Raising a lower bound a few Pauli strings at a time: 8 electrons in 8 orbitals of 1,2,4-triazole

1,2,4-triazole (C₂H₃N₃, SMILES c1nc[nH]n1, with its heavy atoms numbered from the left). Bond lengths in Å: C1–N2, C3–N4 1.35; N2–C3, C1–N5 1.31; C3–H7 1.07. We keep 8 electrons in 8 localized RHF/6-31G* orbitals, and freeze the other 28. Filled in the mean field: 1 = σ(C3–N4), 2 = σ(C3–H7), 3 = π(N2–C3), 4 = π(C1–N5). Empty: 5 = π*(N2–C3–N4), 6 = π*(N2–C1–N5), 7 = σ*(C3–H7), 8 = σ*(C3–N4).

We keep only the states in which each of the orbital pairs (1, 8), (2, 7), (3, 5) and (4, 6) holds one up and one down electron. Each electron is then a qubit, which is 0 in the first orbital of its pair and 1 in the second. Qubits 1, 2, 3 and 4 are the pairs' up electrons, and 5, 6, 7 and 8 their down electrons. Leaving out states can only raise the energy, so a lower bound for these qubits is not one for the whole active space. In Pauli strings, with rounded coefficients in millihartree and without its constant or any very small terms, H is defined as the average of this sum and its image under the exchange of qubits 1 ↔ 5, 2 ↔ 6, 3 ↔ 7 and 4 ↔ 8:
22 X1 − 1226 Z1 + 37 X2 − 933 Z2 − 43 X3 − 431 Z3 − 8 X4 − 395 Z4 + 50 X1X2 − 2 Y1Y2 − 5 Z1X2 − 24 X1X3 + 13 X1Z3 + 3 Y1Y3 − 4 Z1X3 − 7 Z1Z3 − 31 X1X4 − 4 X1Z4 + 3 Z1X4 + 3 Z1Z4 + 162 X1X5 − 41 X1Z5 + 21 Z1Z5 + 71 X1X6 − 2 X1Z6 − 14 Z1X6 − 44 X1X7 + 11 X1Z7 + 2 Z1X7 − 2 Z1Z7 − 30 X1X8 + 4 Z1X8 + 2 Z1Z8 − 33 X2X3 − 15 X2Z3 + 158 X2X6 + 24 X2Z6 + 15 Z2Z6 − 56 X2X7 − 30 X2Z7 − 6 Z2X7 − 3 Z2Z7 − 2 X2X8 + 2 X2Z8 − 47 X3X4 + 3 X3Z4 + 10 Y3Y4 − 15 Z3X4 − 8 Z3Z4 + 99 X3X7 + 83 X3Z7 + 29 Z3Z7 − 24 X3X8 − 35 X3Z8 − 42 Z3X8 − 19 Z3Z8 + 121 X4X8 + 57 X4Z8 + 15 Z4Z8

E₀ is the lowest eigenvalue of this H. Its energy is linear in the moments, the expectation values of Pauli strings. As H is real, we can take the state to be real, so that strings with an odd number of Y's have moment zero. We also average the state over the exchange, so that a string and its image have the same moment. Minimizing ⟨H⟩ over all values of the moments that meet a chosen set of necessary conditions is a semidefinite program, and gives a lower bound (the moment or sum-of-squares hierarchy, or bootstrap).

The conditions that we impose are:
- Box bounds: every moment is within ±1.
- The square O†O has ⟨O†O⟩ ≥ 0 for every real combination O of the operators in a chosen basis, so that their moment matrix ⟨A†B⟩ is positive semidefinite. The basis can hold 1 and any string on one or two qubits, times i if it has an odd number of Y's. Products follow from X² = Y² = Z² = 1, XY = iZ, YZ = iX and ZX = iY. A moment enters the program when it first appears in H or in a condition, so a larger basis can bring new unknowns. So we test a candidate on the known part of its matrix, leaving out the operators whose products with it are new moments.

This H is small enough to diagonalize, so we do that first. To make a trial state, we take the main kets of the exact lowest state, and optimize and round their amplitudes. This trial state, which we don't normalize, gives an upper bound. Its kets give the qubits in order, with Z = 1 on 0 and Z = −1 on 1.
ψ = 200|00000000⟩ − 28|00010001⟩ − 21|00100010⟩ − 17|01000100⟩ − 13|10001000⟩ + 6|00110000⟩ + 6|00000011⟩ − 4|00100000⟩ + 4|00100100⟩ + 4|01000010⟩ − 3|00010000⟩ − 3|01001000⟩ − 3|10000100⟩ − 3|00000010⟩ − 3|00000001⟩ + 3|00110011⟩ + 2|00101000⟩ + 2|10000010⟩ + 2|01100110⟩ + 2|10011001⟩ + 2|01010101⟩ − |11000000⟩ + |10010000⟩ + |00011000⟩ − |00001100⟩ + |11001100⟩ + |00110010⟩ + |10101010⟩ + |10000001⟩ + |00110001⟩ + |00001001⟩ + |00100011⟩
Its energy is U ≈ −2995.292, and its correlation energy, counted from its first ket, is 56. By the gap we mean U minus the lower bound, and by a gain or loss a rise or fall of the lower bound. We also use E₀ to judge our progress and decide when to stop.

We start with these operators in the basis:
Basis: 1
The bound is then −4601.

At each step we look for single operators or small groups that would rule out the current minimizer, and shortlist them, mainly by cheap estimates that use ψ. We try each candidate by solving again, and keep the one that raises the bound most per operator. Those that we show or work through are picked afterwards: the winner, and a sample that favours large gains and violations. Choices are made before rounding, and ties or very near ties are broken arbitrarily. Gains, losses and computed bounds follow from the rounded gaps, so a very small gain or loss shows as zero. Moments, matrix entries, weights and other diagnostics are each rounded from unrounded values, so they can disagree in the last digits, or show as zero when small. Numbers are computed in floating point unless they are called proved. Proved bounds are rounded outwards, and the windows between them come from the printed numbers, as do percentages. By the minimizer we mean the optimal moments, taken near their analytic centre if they aren't unique.

The dual solution is a certificate: it writes ⟨H⟩ as the bound plus nonnegative terms, such as weighted squares. A term's slack is its value in ψ, so the slacks add up to the gap and show where the bound, or ψ, falls short. In a tight certificate, an operator's square can therefore have a large weight only if the operator nearly annihilates ψ. A certificate's split into squares isn't unique, so squares that we quote in different places can come from different splits.

Step 1. The gap is 1606. We try 13 candidates, and show 4.
Terms with most slack, taking at most one from each block: 162(1 + ⟨X1X5⟩) has 141; 158(1 + ⟨X2X6⟩) has 132.
The off-diagonal moments that lower the minimizer's energy most, relative to ψ, are ⟨X1X5⟩ = −1 (−0.13 in ψ; coefficient 162 in ⟨H⟩, counting every term with this moment), ⟨X2X6⟩ = −1 (−0.17 in ψ; coefficient 158 in ⟨H⟩) and ⟨X4X8⟩ = −1 (−0.27 in ψ; coefficient 121 in ⟨H⟩).
Gains from some candidates: Z1 and iY1X5 → 152; X2, X3 and X6 → 119; X2, X2X3 and X2X6 → 119; X2, X2X3 and X2Z7 → 146.
A larger group can help where its members can't. So when progress is slow, we may also add many of a block's operators at once, and repeatedly drop those that the certificate needs least. Of the groups along the way that are small enough for one step (never over 14) and keep over 15% of the gain that the pruning starts with, we take the one that gains most per operator. Blocks that lack fewer than four operators are left out. A dash means that the operators added gain too little to be worth pruning, or that pruning left no such group. The pruning starts from only 40 of the missing operators.
missing operators | group left by pruning | its gain | per operator
276 | Z1, Z2, X1X2, Y1Y2, X1X3, X1X4, X1X5, X1X6, X1X7, X1Z7 | 805 | 81
We keep Z1, Z2, X1X2, Y1Y2, X1X3, X1X4, X1X5, X1X6, X1X7 and X1Z7.

Step 2. The gap is 801. We try 29 candidates, and show 8.
(a) The minimizer has ⟨X1Z5⟩ = 1 (0.00 in ψ; coefficient −41 in ⟨H⟩), ⟨Z1X4⟩ = −1 (−0.03 in ψ; coefficient 3 in ⟨H⟩) and ⟨X1X8⟩ = 0.84 (0.01 in ψ; coefficient −30 in ⟨H⟩). For O = iY1 − 0.9 X1X4 + 0.9 X1X5,
⟨O†O⟩ = 2.62 + 1.8⟨Z1X4⟩ − 1.8⟨X1Z5⟩ − 1.62⟨X1X8⟩ = 2.62 − 1.80 − 1.80 − 1.36 = −2.34, against 2.6 in ψ.
Adding iY1 would constrain ⟨X1Z5⟩, ⟨X1⟩, ⟨Z1X6⟩, ⟨Z1X2⟩ and 3 more, whose box-bound terms have slack 41 + 22 + 14 + 5 + 9 = 91. It gains 55.
(b) The minimizer has ⟨X3⟩ = 1 (−0.03 in ψ; coefficient −43 in ⟨H⟩) and ⟨X3X7⟩ = −0.90 (−0.21 in ψ; coefficient 99 in ⟨H⟩). For O = X1 − X1X3 − X1X7,
⟨O†O⟩ = 3 − 4⟨X3⟩ + 2⟨X3X7⟩ = 3.00 − 4.00 − 1.80 = −2.80, against 2.7 in ψ.
Adding X1 would bring in the new moment ⟨X1Z2⟩, and constrain ⟨X3⟩, ⟨X2⟩, ⟨X1⟩, ⟨Z3⟩ and ⟨X4⟩, whose box-bound terms have slack 44 + 37 + 22 + 11 + 8 = 122. It gains 117.
Gains from other candidates: X2 → 53; iY2 → 36; Z3 and Z3Z7 → 61; Z1Z5 → 41; iX1Y7 → 78; X2Z5 → 38.
We keep X1. To see why X1 and X1Z7 go together, note that X1|00000000⟩ = X1Z7|00000000⟩. So this ket of ψ is annihilated by X1 − X1Z7. Its square averages to 0.050 in ψ, against 1.0 for X1 alone. The new certificate has X1 in the square of X1 − 0.99 X1Z7 − 0.07 X1X3 − 0.03 X1X7 + …, with weight 217, and its cross terms with X1 supply all of the coefficient −43 of ⟨X3⟩ in ⟨H⟩.

Step 3. The gap is 684. We try 29 candidates, and show 7.
Terms with most slack: the square of X1X3 + 0.78 X1X7 + 0.74 X1Z7 − 0.54 X1X4 + … with weight 56 has 103; 121(1 + ⟨X4X8⟩) has 88.
(a) The minimizer has ⟨Z1X4⟩ = −1 (−0.03 in ψ; coefficient 3 in ⟨H⟩), ⟨Z3X8⟩ = 0.81 (−0.02 in ψ; coefficient −42 in ⟨H⟩) and ⟨Z1Z7⟩ = 1. For O = iY1 − 0.9 X1X4 + 0.9 X1Z7,
⟨O†O⟩ = 2.62 + 1.8⟨Z1X4⟩ − 1.8⟨Z1Z7⟩ − 1.62⟨Z3X8⟩ = 2.62 − 1.80 − 1.80 − 1.31 = −2.29, against 0.87 in ψ.
Adding iY1 would constrain ⟨X1Z5⟩, ⟨Z1X6⟩, ⟨Z1X2⟩, ⟨Z1X3⟩ and 2 more, whose box-bound terms have slack 41 + 14 + 5 + 4 + 5 = 69. It gains 67.
(b) The minimizer has ⟨Z1Z8⟩ = −1 (0.95 in ψ), ⟨X4Z8⟩ = −1 (−0.03 in ψ; coefficient 57 in ⟨H⟩) and ⟨Z3Z4⟩ = 1. For O = iY1 − X1X4 + X1Z7 − X1Z8,
⟨O†O⟩ = 4 + 2⟨Z1X4⟩ − 2⟨Z1Z7⟩ + 2⟨Z1Z8⟩ − 2⟨Z3X8⟩ + 2⟨X4Z8⟩ − 2⟨Z3Z4⟩ = 4.00 (diagonal) − 11.62 (cross terms) = −7.62, against 2.0 in ψ.
Adding iY1 and X1Z8 would bring in the new moments ⟨X1Z8⟩, ⟨X2Z4⟩ and ⟨X1Z2Z8⟩, and constrain ⟨X4Z8⟩, ⟨X1Z5⟩, ⟨X3Z8⟩, ⟨Z4⟩ and 9 more, whose box-bound terms have slack 55 + 41 + 36 + 16 + 41 = 189. They gain 189, and separately they gain 67 and 118.
Gains from other candidates: Z5 → 76; X1Z5 → 69; X1X8 → 42; X1Z8 → 118; iY2Z6 → 23.
We keep X1Z8. Note that X1Z8|00000000⟩ = X1|00000000⟩. So this ket of ψ is annihilated by X1Z8 − X1. Its square averages to 0.081 in ψ, against 1.0 for X1Z8 alone. The new certificate has X1Z8 in the square of X1Z8 − 0.91 X1 + 0.13 X1X4 − 0.08 X1X3 + …, with weight 216, and its cross terms with X1Z8 supply all of the coefficient −35 of ⟨X3Z8⟩ in ⟨H⟩.

Step 4. The gap is 566. We try 29 candidates, and show 13.
(a) The minimizer has ⟨Z1Z5⟩ = −1 (1.00 in ψ) and ⟨Z1⟩ = 0.97. For O = Z1 + Z5 − 1,
⟨O†O⟩ = 3 + 2⟨Z1Z5⟩ − 4⟨Z1⟩ = 3.00 − 2.00 − 3.88 = −2.88, against 1.0 in ψ.
Adding Z5 would bring in 9 new moments, and constrain ⟨Z1Z5⟩ and ⟨X1Z5⟩, whose box-bound terms have slack 42 + 41 = 83. It gains 83.
(b) The minimizer has ⟨Z1Z4⟩ = −1 (0.95 in ψ), ⟨Z1Z3⟩ = 1 and ⟨Z3Z4⟩ = 0.98. For O = X1Z5 − X1Z7 + X1Z8,
⟨O†O⟩ = 3 − 2⟨Z1Z3⟩ + 2⟨Z1Z4⟩ − 2⟨Z3Z4⟩ = 3.00 − 2.00 − 2.00 − 1.96 = −2.96, against 1.1 in ψ.
Adding X1Z5 would bring in the new moment ⟨X1Z2Z5⟩, and constrain ⟨X1Z5⟩, ⟨Z1X6⟩, ⟨Z1Z4⟩, ⟨Z1X2⟩ and 3 more, whose box-bound terms have slack 41 + 14 + 6 + 5 + 10 = 76. It gains 75.
Gains from other candidates: iY1 → 71; iY1, X1Z3 and X1Z5 → 199; Z4, Z8 and Z4Z8 → 41; iY5 and Z1X5 → 44; X1Z3 → 77; iY1Z5 → 38; Z1Z5 → 41; X1Z6 → 31; iX1Y7 → 75; X2Z5 → 37; Z2Z6 → 29.
We keep Z5. Note that Z5|00000000⟩ = |00000000⟩. So this ket of ψ is annihilated by Z5 − 1. Its square averages to 0.018 in ψ, against 1.0 for Z5 alone. The new certificate has Z5 in the square of Z5 − 0.25 X1X5 − 0.13 X1 − 1.09 + …, with weight 161, and its cross terms with Z5 supply all of the coefficient −41 of ⟨X1Z5⟩ in ⟨H⟩.

Step 5. The gap is 483. We try 29 candidates, and show 9.
Terms with most slack: the square of X1X3 + 0.81 X1X7 + 0.58 X1Z7 − 0.41 X1X4 + … with weight 61 has 94; 121(1 + ⟨X4X8⟩) has 88; 29(1 + ⟨Z3Z7⟩) has 58.
(a) The minimizer has ⟨Z3Z7⟩ = −1 (0.99 in ψ) and ⟨Z3⟩ = 0.99. For O = X1 − X1Z3 − X1Z7,
⟨O†O⟩ = 3 − 4⟨Z3⟩ + 2⟨Z3Z7⟩ = 3.00 − 3.96 − 2.00 = −2.96, against 1.1 in ψ.
Adding X1Z3 would bring in the new moments ⟨X1Z2Z3⟩ and ⟨X1Z3Z5⟩, and constrain ⟨Z3Z7⟩, ⟨Z3X4⟩ and ⟨Z3Z8⟩, whose box-bound terms have slack 58 + 15 + 1 = 74. It gains 75.
(b) The minimizer has ⟨Z3X4⟩ = 1 (−0.02 in ψ; coefficient −15 in ⟨H⟩), ⟨X1X8⟩ = 0.82 (0.01 in ψ; coefficient −30 in ⟨H⟩) and ⟨X1Z7⟩ = −0.07. For O = Z7X8 − 0.7 X1Z7 − 0.8,
⟨O†O⟩ = 2.13 − 1.4⟨X1X8⟩ − 1.6⟨Z3X4⟩ + 1.12⟨X1Z7⟩ = 2.13 − 1.15 − 1.60 − 0.08 = −0.70, against 2.2 in ψ.
Adding Z7X8 would bring in 10 new moments, and constrain ⟨Z3X4⟩, whose box-bound term has slack 15. It gains 11.
Gains from other candidates: iY1 → 30; Z4, Z8 and Z4Z8 → 40; iX1Y4 → 30; X1Z4 → 35; X1Z5 → 34; iX1Y7 → 73; Z3Z4 and Z3Z7 → 36.
We keep X1Z3. Note that X1Z3|00000000⟩ = X1|00000000⟩. So this ket of ψ is annihilated by X1Z3 − X1. Its square averages to 0.050 in ψ, against 1.0 for X1Z3 alone. The new certificate has X1Z3 in the square of X1 − 0.98 X1Z3 − 0.16 X1Z7 + 0.08 X1X4 + …, with weight 95, and its cross terms with X1Z3 supply all of the coefficient −15 of ⟨Z3X4⟩ in ⟨H⟩.

Step 6. The gap is 408. We try 29 candidates, and show 11.
(a) The minimizer has ⟨Z1Z8⟩ = −1 (0.95 in ψ), ⟨Z1Z3⟩ = 1 and ⟨Z3Z8⟩ = 0.99. For O = iY1 + X1Z3 − X1Z8,
⟨O†O⟩ = 3 − 2⟨Z1Z3⟩ + 2⟨Z1Z8⟩ − 2⟨Z3Z8⟩ = 3.00 − 2.00 − 2.00 − 1.98 = −2.98, against 1.1 in ψ.
Adding iY1 would constrain ⟨Z1X6⟩, ⟨Z1X2⟩, ⟨Z1X3⟩, ⟨Z1Z8⟩ and 2 more, whose box-bound terms have slack 14 + 5 + 4 + 4 + 5 = 32. It gains 33.
(b) The minimizer has ⟨Z2X7⟩ = 1 (−0.03 in ψ; coefficient −6 in ⟨H⟩), ⟨X1Z6⟩ = 1 (0.00 in ψ; coefficient −2 in ⟨H⟩), ⟨X1⟩ = 0.04, ⟨Z2⟩ = 0.99, ⟨X3⟩ = −0.09 and ⟨X1X3⟩ = −0.13. For O = X1Z6 − 0.6 X1 − 0.6 X1X3 − 0.6,
⟨O†O⟩ = 2.08 − 1.2⟨Z2⟩ − 1.2⟨Z2X7⟩ − 1.2⟨X1Z6⟩ + 0.72⟨X3⟩ + 0.72⟨X1⟩ + 0.72⟨X1X3⟩ = 2.08 (diagonal) − 3.72 (cross terms) = −1.64, against 0.91 in ψ.
Adding X1Z6 would bring in 6 new moments, and constrain ⟨X2Z6⟩, ⟨Z2X7⟩ and ⟨X1Z6⟩, whose box-bound terms have slack 24 + 6 + 2 = 32. It gains 30.
Gains from other candidates: iY1, X1Z4 and X1Z5 → 78; X7 → 13; Z8 → 11; Y1Y3 → 14; X1Z4 → 32; Z1Z4 → 6; X1Z5 → 36; iX1Y7 → 72; Z2Z6 → 30.
We keep iX1Y7. Note that iX1Y7|00000000⟩ = −X1X7|00000000⟩. So this ket of ψ is annihilated by iX1Y7 + X1X7. Its square averages to 0.050 in ψ, against 1.0 for iX1Y7 alone. The new certificate has iX1Y7 in the square of X1X7 + 0.97 iX1Y7 + 0.29 X1X3 − 0.23 X1 + …, with weight 173.

Step 7. The gap is 336. We try 29 candidates, and show 10.
Terms with most slack: 121(1 + ⟨X4X8⟩) has 88; the square of X1Z8 + 0.86 X1X4 − 0.72 X1X3 − 0.65 X1Z7 + … with weight 36 has 52; 15(1 + ⟨Z2Z6⟩) has 30.
(a) The minimizer has ⟨X3X4⟩ = 0.84 (0.06 in ψ; coefficient −47 in ⟨H⟩) and ⟨Z4⟩ = 1.00. For O = X1X4 + 0.8 iX1Y4 − 0.6 X1X3,
⟨O†O⟩ = 2 − 1.6⟨Z4⟩ − 1.2⟨X3X4⟩ = 2.00 − 1.60 − 1.01 = −0.61, against 0.39 in ψ.
Adding iX1Y4 would bring in the new moments ⟨Y1Y4⟩, ⟨Y3Y8⟩ and ⟨Z1Y2Y4⟩. It gains 43.
(b) The minimizer has ⟨Z1Z4⟩ = −1 (0.95 in ψ), ⟨Z1Z7⟩ = 1 and ⟨Z3Z8⟩ = 0.97. For O = X1Z3 − X1Z5 − X1Z8,
⟨O†O⟩ = 3 − 2⟨Z1Z7⟩ − 2⟨Z3Z8⟩ + 2⟨Z1Z4⟩ = 3.00 − 2.00 − 1.94 − 2.00 = −2.94, against 1.1 in ψ.
Adding X1Z5 would bring in the new moment ⟨X1Z2Z5⟩, and constrain ⟨Z1X6⟩, ⟨Z1Z4⟩, ⟨Z1X2⟩, ⟨Z1X3⟩ and 2 more, whose box-bound terms have slack 14 + 6 + 5 + 4 + 6 = 35. It gains 38.
Gains from other candidates: iY1 → 33; X2, X6 and Z6 → 70; Z4, Z8 and Z4Z8 → 40; Z6 → 32; X1Z4 → 32; iY1X6 → 11; iY2Z6 → 24; Z2Z6 → 30.
We keep iX1Y4.

Step 8. The gap is 292.8. We try 29 candidates, and show 8.
(a) The minimizer has ⟨X4X8⟩ = −1 (−0.27 in ψ; coefficient 121 in ⟨H⟩) and ⟨Z4⟩ = 0.98. For O = X1X4 + 0.7 iX1Y4 + 0.7 X1X8,
⟨O†O⟩ = 1.98 − 1.4⟨Z4⟩ + 1.4⟨X4X8⟩ = 1.98 − 1.37 − 1.40 = −0.79, against 0.25 in ψ.
Adding X1X8 would bring in the new moments ⟨X1Z2X8⟩ and ⟨Z1X4X5⟩, and constrain ⟨X4X8⟩, whose box-bound term has slack 88. It gains 99.3.
(b) The minimizer has ⟨Z2X7⟩ = 1 (−0.03 in ψ; coefficient −6 in ⟨H⟩), ⟨Z1X2⟩ = 1 (0.00 in ψ; coefficient −5 in ⟨H⟩), ⟨Z2⟩ = 0.99 and ⟨X3⟩ = −0.03. For O = X1Z2 − 0.6 X1 − 0.6 Y1Y2 − 0.6 X1X7,
⟨O†O⟩ = 2.08 − 1.2⟨Z2⟩ − 1.2⟨Z1X2⟩ − 1.2⟨Z2X7⟩ + 0.72⟨X3⟩ = 2.08 − 1.19 − 1.20 − 1.20 − 0.02 = −1.53, against 0.91 in ψ.
Adding X1Z2 would bring in 5 new moments, and constrain ⟨X2Z6⟩, ⟨Z2X7⟩, ⟨Z1X2⟩ and ⟨X1Z6⟩, whose box-bound terms have slack 24 + 6 + 5 + 2 = 37. It gains 32.8.
Gains from other candidates: iY1 → 32.1; X6 → 34.4; iY1Z2 and iY1X6 → 36.2; X1Z4 → 33.8; iY1X4 → 8.6; X1Z5 → 37.4.
We keep X1X8.

Step 9. The gap is 193.5. We try 29 candidates, and show 8.
(a) The minimizer has ⟨Z1Z4⟩ = −1 (0.95 in ψ), ⟨Z1Z7⟩ = 1 and ⟨Z3Z8⟩ = 0.92. For O = X1Z3 − X1Z5 − X1Z8,
⟨O†O⟩ = 3 − 2⟨Z1Z7⟩ − 2⟨Z3Z8⟩ + 2⟨Z1Z4⟩ = 3.00 − 2.00 − 1.84 − 2.00 = −2.84, against 1.1 in ψ.
Adding X1Z5 would bring in the new moment ⟨X1Z2Z5⟩, and constrain ⟨Z1X6⟩, ⟨Z1Z4⟩, ⟨Z1X2⟩, ⟨Z1X3⟩ and 4 more, whose box-bound terms have slack 14 + 6 + 5 + 4 + 9 = 38. It gains 39.7.
(b) The minimizer has ⟨Z1Z8⟩ = −1 (0.95 in ψ) and ⟨Z1Z3⟩ = 1. For O = iY1 + X1Z3 − X1Z8,
⟨O†O⟩ = 3 − 2⟨Z1Z3⟩ + 2⟨Z1Z8⟩ − 2⟨Z3Z8⟩ = 3.00 − 2.00 − 2.00 − 1.84 = −2.84, against 1.1 in ψ.
Adding iY1 would constrain ⟨Z1X6⟩, ⟨Z1X2⟩, ⟨Z1X3⟩, ⟨Z1Z8⟩ and 4 more, whose box-bound terms have slack 14 + 5 + 4 + 4 + 9 = 36. It gains 35.7.
Gains from other candidates: X2, X6 and Z6 → 69.9; X6 → 34.3; Z8 → 9.1; X1Z2 → 32.8; iX1Y8 → 9.7; X2Z5 → 13.8.
We keep X1Z5. The new certificate has X1Z5 in the square of Z1 + 0.55 X1Z5 − 0.37 X1X2 − 1.06 + …, with weight 34, and its cross terms with X1Z5 supply all of the coefficient −14 of ⟨Z1X6⟩ in ⟨H⟩.

In tables, O combines the new operators, and perhaps some already in the basis, so that its square has a negative average at the minimizer.

Step 10. The gap is 153.8. We try 29 candidates, and show 7.
Terms with most slack: 15(1 + ⟨Z2Z6⟩) has 30; 15(1 + ⟨Z4Z8⟩) has 30; 24(1 + ⟨X2Z6⟩) has 24.
Off the diagonal, the energy is lowered most by ⟨X2X6⟩ = −0.39 (−0.17 in ψ; coefficient 158 in ⟨H⟩), ⟨X2Z6⟩ = −1 (0.00 in ψ; coefficient 24 in ⟨H⟩) and ⟨X1X5⟩ = −0.25 (−0.13 in ψ; coefficient 162 in ⟨H⟩).
add | O | ⟨O†O⟩ | in ψ | gain
Z6 | Z2 + Z6 − 1 | −2.9 | 1.1 | 32.0
iY1Z2, iY1X6 | iY1Z2 + 0.7 X1 + 0.7 iY1X6 | −0.75 | 0.61 | 20.0
Y1Y3 | Z1 − Y1Y3 − 1.4 | −1.5 | 1.2 | 9.7
X1Z4 | X1 − X1Z4 − X1Z5 | −2.8 | 1.0 | 41.7
iX1Y8 | iX1Y7 + 0.7 X1X7 + 0.7 iX1Y8 | −0.76 | 0.53 | 9.7
iY2X6 | Z2 + 0.4 iY2X6 − 0.9 | −0.12 | 0.064 | 25.6
Z2Z6 | Z2 − Z2Z6 − 1 | −2.9 | 1.1 | 29.4
We keep X1Z4.

Step 11. The gap is 112.1. We try 29 candidates, and show 9.
Terms with most slack: 15(1 + ⟨Z2Z6⟩) has 30; 24(1 + ⟨X2Z6⟩) has 24.
Off the diagonal, the energy is lowered most by ⟨X2X6⟩ = −0.39 (−0.17 in ψ; coefficient 158 in ⟨H⟩), ⟨X2Z6⟩ = −1 (0.00 in ψ; coefficient 24 in ⟨H⟩), ⟨X1X5⟩ = −0.25 (−0.13 in ψ; coefficient 162 in ⟨H⟩) and ⟨Y3Y4⟩ = −1 (−0.06 in ψ; coefficient 10 in ⟨H⟩).
add | O | ⟨O†O⟩ | in ψ | gain
X6 | Z2 + 0.7 X6 − 0.7 | −0.83 | 0.60 | 23.1
X6, iY6, Z2X6 | X6 + iY6 − Z2X6 | −2.9 | 1.1 | 55.4
Z6 | Z2 + Z6 − 1 | −2.9 | 1.1 | 31.9
iX1Y2 | X1X2 + 0.9 iX1Y2 + 0.4 X1X6 | −0.12 | 0.064 | 29.6
X1Z2 | X1Z2 − 0.6 X1 − 0.6 X1X5 − 0.6 X1X7 | −1.5 | 0.91 | 30.5
X1Z6 | X1Z6 + 0.6 X1X2 − 0.6 X1X3 − 0.6 X1Z5 | −1.6 | 0.93 | 31.4
iY2X5 | X1X2 + 0.9 Y1Y2 + 0.4 X1X6 − 0.4 iY2X5 | −0.15 | 0.14 | 17.5
X2X6 | Z2 − 0.4 X2X6 − 1.1 | −0.15 | 0.057 | 22.8
Z2Z6 | Z2 − Z2Z6 − 1 | −2.9 | 1.1 | 29.3
We keep Z6. The new certificate has Z6 in the square of Z6 + 0.24 Z2 − 0.03 X1 − 1.14 + …, with weight 32, and its cross terms with Z6 supply all of the coefficient −2 of ⟨X1Z6⟩ in ⟨H⟩.

Step 12. The gap is 80.2. We try 29 candidates, and show 7.
Terms with most slack: 24(1 + ⟨X2Z6⟩) has 24; the square of X1X2 + 0.9 Y1Y2 + 0.4 X1X6 + 0.76 + … with weight 168 has 15; 10(1 + ⟨Y3Y4⟩) has 9.
Off the diagonal, the energy is lowered most by ⟨X2X6⟩ = −0.39 (−0.17 in ψ; coefficient 158 in ⟨H⟩), ⟨X2Z6⟩ = −1 (0.00 in ψ; coefficient 24 in ⟨H⟩) and ⟨X1X5⟩ = −0.25 (−0.13 in ψ; coefficient 162 in ⟨H⟩).
add | O | ⟨O†O⟩ | in ψ | gain
X3, iY1Z3, iZ1Y3 | X1 + X3 + iY1Z3 + iZ1Y3 | −3.9 | 0.11 | 9.5
iX1Y2 | X1X2 + 0.9 iX1Y2 + 0.4 X1X6 | −0.12 | 0.064 | 28.4
X1Z2 | X1Z2 − 0.6 X1 + 0.6 X1X6 − 0.6 X1X7 | −1.5 | 0.92 | 28.5
iX1Y3 | iX1Y3 − 0.6 Z1 + 0.6 X1X3 + 0.6 iX1Y4 | −1.5 | 0.83 | 12.7
iY1X5 | X1X5 + 0.9 Z2 + 0.9 iY1X5 − 0.6 | −0.24 | 0.059 | 10.2
X1Z6 | X1Z6 + 0.6 X1X2 − 0.6 X1X3 − 0.6 X1Z5 | −1.6 | 0.93 | 29.5
X2Z5, Z5Z6 | Z5Z6 − 0.7 Z5 + 0.7 X2Z5 | −0.83 | 0.60 | 34.1
We keep X1Z6. The new certificate has X1Z6 in the square of X1 − 0.91 X1Z6 − 0.41 X1X2 − 0.38 Y1Y2 + …, with weight 32, and its cross terms with X1Z6 supply all of the coefficient 24 of ⟨X2Z6⟩ in ⟨H⟩.

Steps 13 to 16, showing only what we keep:
step | gap | add | O | ⟨O†O⟩ | in ψ | gain
13 | 50.7 | iX1Y2 | X1X2 + 0.9 iX1Y2 + 0.4 X1X6 | −0.13 | 0.064 | 28.8
14 | 21.90 | iX1Y3 | iX1Y3 − 0.6 Z1 + 0.6 X1X3 + 0.6 iX1Y4 | −1.5 | 0.83 | 13.28
15 | 8.62 | X2X6 | Z2 + Z6 − 0.3 X2X6 − 2 | −0.12 | 0.008 | 0.86
16 | 7.76 | iY1 | iY1 + X1Z5 + 0.9 X1X2 + 0.8 iX1Y2 | −0.11 | 0.035 | 0.26

At step 16 we also tried adding many operators at once and pruning them, but got no better small group. With 25 operators added, the bound is −3002.79 and the gap is 7.50. We stop here, after trying two more steps and undoing them, because they gain little per operator. The first one's best candidate, X1Z2, would gain only 0.10. Adding many operators at once and pruning them gives no better small group.

To see which of the first 15 choices still matter, we take each out of the final basis in turn:
operators | gain when added | loss if removed now
Z1, Z2, X1X2, Y1Y2, X1X3, X1X4, X1X5, X1X6, X1X7, X1Z7 | 805 | 1136
X1 | 117 | 136.6
X1Z8 | 118 | 30.6
Z5 | 83 | 0.87
X1Z3 | 75 | 57.9
iX1Y7 | 72 | 0.33
iX1Y4 | 43 | 118.5
X1X8 | 99.3 | 101.9
X1Z5 | 39.7 | 1.15
X1Z4 | 41.7 | 28.5
Z6 | 31.9 | 29.9
X1Z6 | 29.5 | 30.4
iX1Y2 | 28.8 | 4.76
iX1Y3 | 13.28 | 13.21
X2X6 | 0.86 | 0.88

A cheaper search takes the candidate with the highest score per operator at each step, without trying the others. Let −v be the lowest eigenvalue that the candidate's block would have at the minimizer, and s the average in ψ of that eigenvector's square. From the same start, each score picks up to 13 operators, and stops sooner if it finds no candidate that fits. These are its picks, and the gap after each:
By the violation v: X1, X2 and X3 → 1496; Z5 → 1464; Z7 → 1318; X8 → 1270; Z3 → 1160; Z4 → 1086; Z1 → 1012; Z8 → 943; X7 → 772; X5 → 657; Z6 → 624.
By the relative violation v/(v + s): Z1 and Z4 → 1600; iY4X8 → 1497; X8 → 1479; X6 → 1451; Z3 → 1317; Z7 → 1243; Z4Z7 → 1242; Z5Z7 → 1238; Z1Z7 → 1196; Z5X8 → 1192; Z4X8 → 1189; Z7Z8 → 1162.
By their product v²/(v + s): Z5, Z1Z5 and Z5X8 → 1550; Z4Z5 → 1538; X3Z5 → 1480; Z5Z7 → 1414; Z3Z5 → 1263; Z5X6 → 1163; X1Z5 → 992; Z5Z8 → 925; Z5X7 → 817; iY5 → 657; Z2Z5 → 624.
The search above, which also added many operators at once and pruned them, left 483 after 13 operators.

The sum-of-squares certificate for the conditions that we chose, rounded to rational numbers and verified in exact arithmetic, proves E₀ ≥ −3002.80. These are some of its main squares:
weight | operator | slack
574 | Z1 − 0.13 X1X5 + 0.03 X1Z5 − 1.05 + … | 0.2
440 | X1X2 + 0.98 iX1Y2 + 0.17 X1X6 − 0.06 X1X7 + … | 0.2
185 | X1X4 + 0.95 iX1Y4 + 0.33 X1X8 + 0.17 X1Z4 + … | 1.6
151 | X1X7 + 0.95 iX1Y7 + 0.32 X1X3 − 0.3 X1 + … | 1.5
41 | X1 − 0.37 X1Z3 − 0.37 iX1Y3 − 0.35 X1X3 + … | 1.4
23 | iX1Y3 + 0.95 X1X3 + 0.61 X1Z3 − 0.41 X1Z8 + … | 1.8

With the trial state, we have proved −3002.80 ≤ E₀ ≤ −2995.29, a window of 7.51, or 13% of ψ's correlation energy. Our earlier diagonalization gave E₀ ≈ −2995.90, so the lower bound is off by 6.90 and the upper by 0.61.